²¹Ne in the d5/2–s1/2–d3/2 shell model with a surface delta force

²¹Ne is modelled as two protons and three neutrons outside an inert ¹⁶O core, in the finite basis of the orbits 0d5/2, 1s1/2 and 0d3/2 at ε = 0, 0.9 and 5.1 MeV. They interact only through the surface delta force −4πA δ(Ω₁₂), with all radial integrals set to 1 and A = 1 MeV for pairs of isospin 0 and 0.7 MeV for isospin 1. Bound the ground-state energy E, the lowest of 1,935 levels.

After allowing for any numerical error, bounds are rounded outwards (lower ones down, upper ones up). Gaps come from the printed numbers, and each set of other percentages is rounded to sum to 100%, counting any unlisted rest.

Diagonal elements of the interaction V, in MeV:
d5/2–d5/2, J = 0…5: −2.10, −1.63, −0.48, −0.91, −0.20, −1.43
d5/2–s1/2, J = 2, 3: −0.80, −2.00 (T = 0) and −0.84, 0 (T = 1)
d5/2–d3/2, J = 1…4: −3.60, −1.43, −0.74, −1.43 (T = 0) and 0, −0.24, 0, −0.80 (T = 1)
s1/2–s1/2, J = 0, 1: −0.70, −1.00
s1/2–d3/2, J = 1, 2: −2.00, −1.20 (T = 0) and 0, −0.56 (T = 1)
d3/2–d3/2, J = 0…3: −1.40, −1.20, −0.28, −1.20
Between J = 0 pairs in d5/2, s1/2, d3/2, V ≈ [−2.10, −1.21, −1.71; −1.21, −0.70, −0.99; −1.71, −0.99, −1.40].

Average over all determinants of protons (d5/2)², neutrons (d5/2)³. Pair counts times means of the unrounded V, isospin 0 then 1, are 3.5·(−1.2857) + 6.5·(−0.4200) for d5/2–d5/2. With Σε = 0, this centroid gives E ≤ −7.22.

H is the sum over 10 pairs of V + (ε₁ + ε₂)/4, whose lowest eigenvalues, with their (J, T), are at least −5.154 (1, 0), −3.535 (0, 1), −3.133 (3, 0) and −2.404 (2, 0). So E ≥ 10·(−5.154) ≥ −51.54. By Sasaki's bound one pair state holds at most (5 − 1)/2 = 2 pairs, so filling the multiplets gives E ≥ 6·(−5.154) + 4·(−3.535) ≥ −45.07.

Minimizing ⟨H⟩ over two-body density matrices that obey necessary conditions gives a lower bound. Coupled to good angular momentum, the matrix has 63 entries, with ⟨T²⟩ ≥ 3/4. D, Q and G require ⟨O†O⟩ ≥ 0 for O = aa, a†a† and a†a, and T1 and T2 require ⟨O†O + OO†⟩ ≥ 0 for a†a†a† and a†a†a, in blocks labelled by the rank and isospin of O. Where a row's optimum clearly violates a block not yet imposed, one is named.
conditions | blocks, largest size | E ≥ | gap | violated eigenvalue | time
D | 10, 5 | −41.82 | 249% | G(1, 0): −0.68 | 30 ms
DQ | 20, 5 | −41.82 | 249% | G(1, 0): −0.68 | 50 ms
DG | 22, 8 | −22.33 | 52% | T2(5/2, 1/2): −0.092 | 80 ms
DQG | 32, 8 | −22.33 | 52% | T2(5/2, 1/2): −0.092 | 90 ms
+T1 | 45, 22 | −22.33 | 52% | T2(5/2, 1/2): −0.092 | 0.2 s
+T2 | 60, 66 | −20.13 | 30% | – | 1 s
From above, Hartree–Fock (0.1 s) gives −14.63 and diagonalization (1,935 states, 70 ms) gives −17.13. So −20.13 ≤ E ≤ −17.13 MeV, with the lower bound from the +T2 row, whose own certificate isn't printed. Gaps to that upper bound are shares of 9.91 MeV, the trial state's gain below the centroid.

In the trial state, the DQG certificate's squares make up its gap of 5.20 MeV (G 61%, D 39%). Of its 12 G blocks, these matter most. Listed, from unrounded values, are the lowest eigenvalue at the DQ optimum, the MeV lost if the block is dropped, its squares' value in the trial state, and the main transitions in its leading square.
block | eigenvalue | loss | value | transitions
(1, 0) | −0.68 | 5.1 | 0.67 | 46% d3/2→d3/2, 41% d5/2→d5/2, 11% d3/2→d5/2
(1, 1) | −0.08 | 0.31 | 0.81 | 48% d3/2→d5/2, 18% d5/2→d5/2, 16% s1/2→s1/2
(2, 1) | −0.06 | 0.31 | 0.37 | 33% d3/2→s1/2, 29% d3/2→d5/2, 15% s1/2→d5/2
(2, 0) | −0.65 | 0.24 | 0.48 | 67% d3/2→s1/2, 10% d3/2→d5/2, 9% s1/2→d3/2
(3, 0) | −0.63 | 0.20 | 0.81 | 61% d3/2→d5/2, 19% d3/2→d3/2, 15% d5/2→d5/2
(0, 1) | 0.02 | 0.0086 | 0.04 | 90% d3/2→d3/2, 9% d5/2→d5/2

The orbits' occupations (uncertified), and the number of pairs in the fullest J = 0 isotriplet, with I the total spin:
optimum | d5/2 | s1/2 | d3/2 | pairs | ⟨I²⟩
DQ | 3.10 | 0.91 | 0.99 | 6.00 | −86.6
DQG | 3.10 | 1.30 | 0.60 | 1.27 | 0.2
+T1 | 3.10 | 1.30 | 0.60 | 1.27 | 0.2
+T2 | 3.32 | 1.19 | 0.49 | 1.28 | 0.2
Hartree–Fock | 3.56 | 1.13 | 0.31 | 0.66 | 18.0
diagonalization | 3.48 | 1.15 | 0.37 | 0.83 | 3.8
The +T2 optimum is still no state, as an odd number of nucleons has ⟨I²⟩ ≥ 3/4.

Neighbouring nuclei, with the same H, have these two lower bounds and upper bound:
nucleus | DQG | +T2, proton number fixed exactly | E ≤
¹⁹Ne | −8.48 | −7.86 | −7.61
²⁰Ne | −16.51 | −15.83 | −15.58
²¹Ne | −22.33 | −19.09 | −17.13
²²Ne | −27.54 | −22.07 | −21.39
²³Ne | −31.92 | −24.53 | −22.27
For ²¹Ne itself, fixing the proton number sharpens the result to E ≥ −19.09 MeV. Removing a neutron from ²¹Ne changes E by 1.30 to 3.51 MeV. E(²⁰Ne) + E(²²Ne) − 2E(²¹Ne) is between −3.64 and 1.21, which leaves its sign open.